Temple's bound by hand for the lowest S level of charges −2, −1, +5 with masses 3, 2, 20

Particles 1, 2 and 3 have charges −2, −1, +5 and masses 3, 2, 20, and move in continuous space. With ħ = 1,
H = p₁²/6 + p₂²/4 + p₃²/40 − 10/r₁ − 5/r₂ + 2/r₁₂,
where r₁ and r₂ are measured from particle 3 and p₃ = −p₁ − p₂.
The S sector has L = 0 and even parity. Its continuum starts at E∞ = −130.43478260…, the 1s energy of the pair (1, 3), whose reduced mass is about 2.609. Enclose its lowest level E₁ with a single exponential, relative to the binding energy B = E∞ − E₁.

Bounds are rounded outwards (lower ones down, upper ones up). Gaps and the final percentages come from the printed numbers.

Removing the recoil. Particle 3's kinetic energy and a share of particle 1's attraction form a hydrogenic problem, so p₃²/40 − 1.3/r₁ ≥ −20 × 1.3²/2. That leaves an atom with a fixed centre:
H ≥ H′ = p₁²/6 + p₂²/4 − 8.7/r₁ − 5/r₂ + 2/r₁₂ − 16.9

The next level. Removing the positive term 2/r₁₂ lowers the first levels to −155.435 (1s1s), −136.685 (1s2s) and −133.2127… (1s3s). On 1s1s and 1s2s, r₁₂ has the matrix D ≈ [0.16315, −0.053325; −0.053325, 0.60349], and by Cauchy–Schwarz 1/r₁₂ is at least the operator that is D⁻¹ on them and 0 elsewhere (Bazley's projection). Adding 2D⁻¹ to their energies gives [−142.8118, 1.1154; 1.1154, −133.2724], with eigenvalues −142.940 and −133.144. 1s3s and the higher states stay put, so, rounding down, E₂ ≥ −133.22. With no level in between, (H − E₁)(H + 133.22) ≥ 0, which is Temple's E₁ ≥ ⟨H⟩ − σ²/(−133.22 − ⟨H⟩) for a state with ⟨H⟩ < −133.22 and variance σ².

An uncorrelated function. Take φ = exp(−26.1r₁ − 2r₂), with θᵢ the angle at particle i:
Hφ/φ = −131.665250 + 0.005/r₁ − 3.9/r₂ + 2/r₁₂ − 2.61 cos θ₃.
Here ⟨1/r₁⟩ = 26.1, ⟨1/r₂⟩ = 2, ⟨1/r₁₂⟩ ≈ 1.980458 and ⟨cos θ₃⟩ = 0, so ⟨H⟩ ≈ −131.665250 + 0.130500 − 7.800000 + 3.960916 = −135.373834, which rounds up to −135.3738. Also ⟨1/r₁₂²⟩ ≈ 7.651035, ⟨1/r₁²⟩ = 1362.42, ⟨1/(r₁r₁₂)⟩ ≈ 51.93557, ⟨1/r₂²⟩ = 8, ⟨1/(r₂r₁₂)⟩ ≈ 7.166171, ⟨cos² θ₃⟩ = 1/3 and ⟨cos θ₃/r₁₂⟩ ≈ 0.1228067. The covariances of 1/r₁, 1/r₂, 1/r₁₂ and cos θ₃ are
[681.21, 0, 0.24562, 0; 0, 4.0000, 3.2053, 0; 0.24562, 3.2053, 3.7288, 0.12281; 0, 0, 0.12281, 0.33333].
Weighted by the coefficients in Hφ/φ, the diagonal gives 0.017 + 60.840 + 14.915 + 2.271 and the cross terms −51.280, so σ² ≈ 26.76. Subtracting 26.76/2.1538 gives −147.80 ≤ E₁ ≤ −135.3738.

A correlated function. Take φ = exp(−26.1r₁ − 2r₂ − 0.1r₁₂):
Hφ/φ ≈ −131.66942 + 0.005/r₁ − 3.9/r₂ + 25/(12r₁₂) − 0.87 cos θ₁ − 0.1 cos θ₂ − 2.61 cos θ₃.
Here ⟨1/r₁⟩ ≈ 26.1076, ⟨1/r₂⟩ ≈ 2.09893, ⟨1/r₁₂⟩ ≈ 2.07865, ⟨cos θ₁⟩ ≈ 0.0758103, ⟨cos θ₂⟩ ≈ 0.989324 and ⟨cos θ₃⟩ ≈ 0.00379052, so ⟨H⟩ ≈ −131.66942 + 0.13054 − 8.18583 + 4.33052 − 0.06595 − 0.09893 − 0.00989 = −135.56896, which rounds up to −135.568. The covariances of 1/r₁, 1/r₂, 1/r₁₂, cos θ₁, cos θ₂ and cos θ₃ are
[681.47, 0.013397, 0.26794, −0.65440, 0.13397, −0.032720; 0.013397, 4.3942, 3.4966, 0.13397, −0.056695, −2.1722e-4; 0.26794, 3.4966, 4.1047, −0.0041400, −0.054027, 0.13397; −0.65440, 0.13397, −0.0041400, 0.33212, −0.0020700, −0.32720; 0.13397, −0.056695, −0.054027, −0.0020700, 0.0023466, −0.0021722; −0.032720, −2.1722e-4, 0.13397, −0.32720, −0.0021722, 0.33340].
Weighted by the coefficients in Hφ/φ, the diagonal gives 0.017 + 66.836 + 17.816 + 0.251 + 0.00002 + 2.271 and the cross terms −58.855, so σ² ≈ 28.34. Subtracting 28.34/2.348 gives −147.64 ≤ E₁ ≤ −135.568.

For scale, a separate calculation with 91 Hylleraas terms gives −139.4233 ≤ E₁ ≤ −139.4215, whose upper end gives B ≈ 8.99. These are several choices of exp(−αr₁ − βr₂ + γr₁₂), some tuned on a coarse grid:
choice | α, β, γ | E₁ ≤ | σ² | E₁ ≥ | gap/B
hydrogenic | 26.0869…, 9.0909…, 0 | −137.09 | 188.8 | −185.9 | 5.4
tuned for ⟨H⟩ at γ = 0 | 26.1, 6, 0 | −139.29 | 76.1 | −151.83 | 1.4
tuned for Temple at γ = 0 | 26.1, 2, 0 | −135.3738 | 26.76 | −147.80 | 1.4
tuned for ⟨H⟩ | 26.1, 6, −0.05 | −139.296 | 77.97 | −152.13 | 1.4
tuned for Temple | 26.1, 2, −0.1 | −135.568 | 28.34 | −147.64 | 1.3
exact cusps | 26.0869…, 9.0909…, 2.4 | −137.75 | 316 | −207.6 | 7.8

One more term, ψ = (1 + t f) exp(−26.1r₁ − 2r₂ − 0.1r₁₂), with t chosen for the lower bound:
f | t | E₁ ≤ | σ² | E₁ ≥ | gap/B
r₁r₂ cos θ₃ | 0.14 | −135.57126 | 27.859 | −147.42 | 1.3
The table leaves out f = r₁₂, r₁₂², (r₁ − r₂)², r₁r₂, r₁, r₂, r₂² and (r₁₂ − r₂), each of which removes under 3% of the lower bound's error. For f = r₁r₂ cos θ₃, in Lehmann's form, E₁ ≥ −133.22 + ‖(H + 133.22)ψ‖²/⟨ψ|H + 133.22|ψ⟩ ≈ −133.22 − (33.85 − 6.519t + 22.93t²)/(2.349 + 0.03605t − 0.1312t²), which at t = 0.14 is at least −147.42.

Measured from −139.4215, that function's upper bound is 43% of B higher and its lower bound 89% lower, against 180% without repulsion. Bazley's small matrix itself gives E₁ ≥ −142.95, which is 39% lower, and so beats every Temple bound from these one- and two-term functions.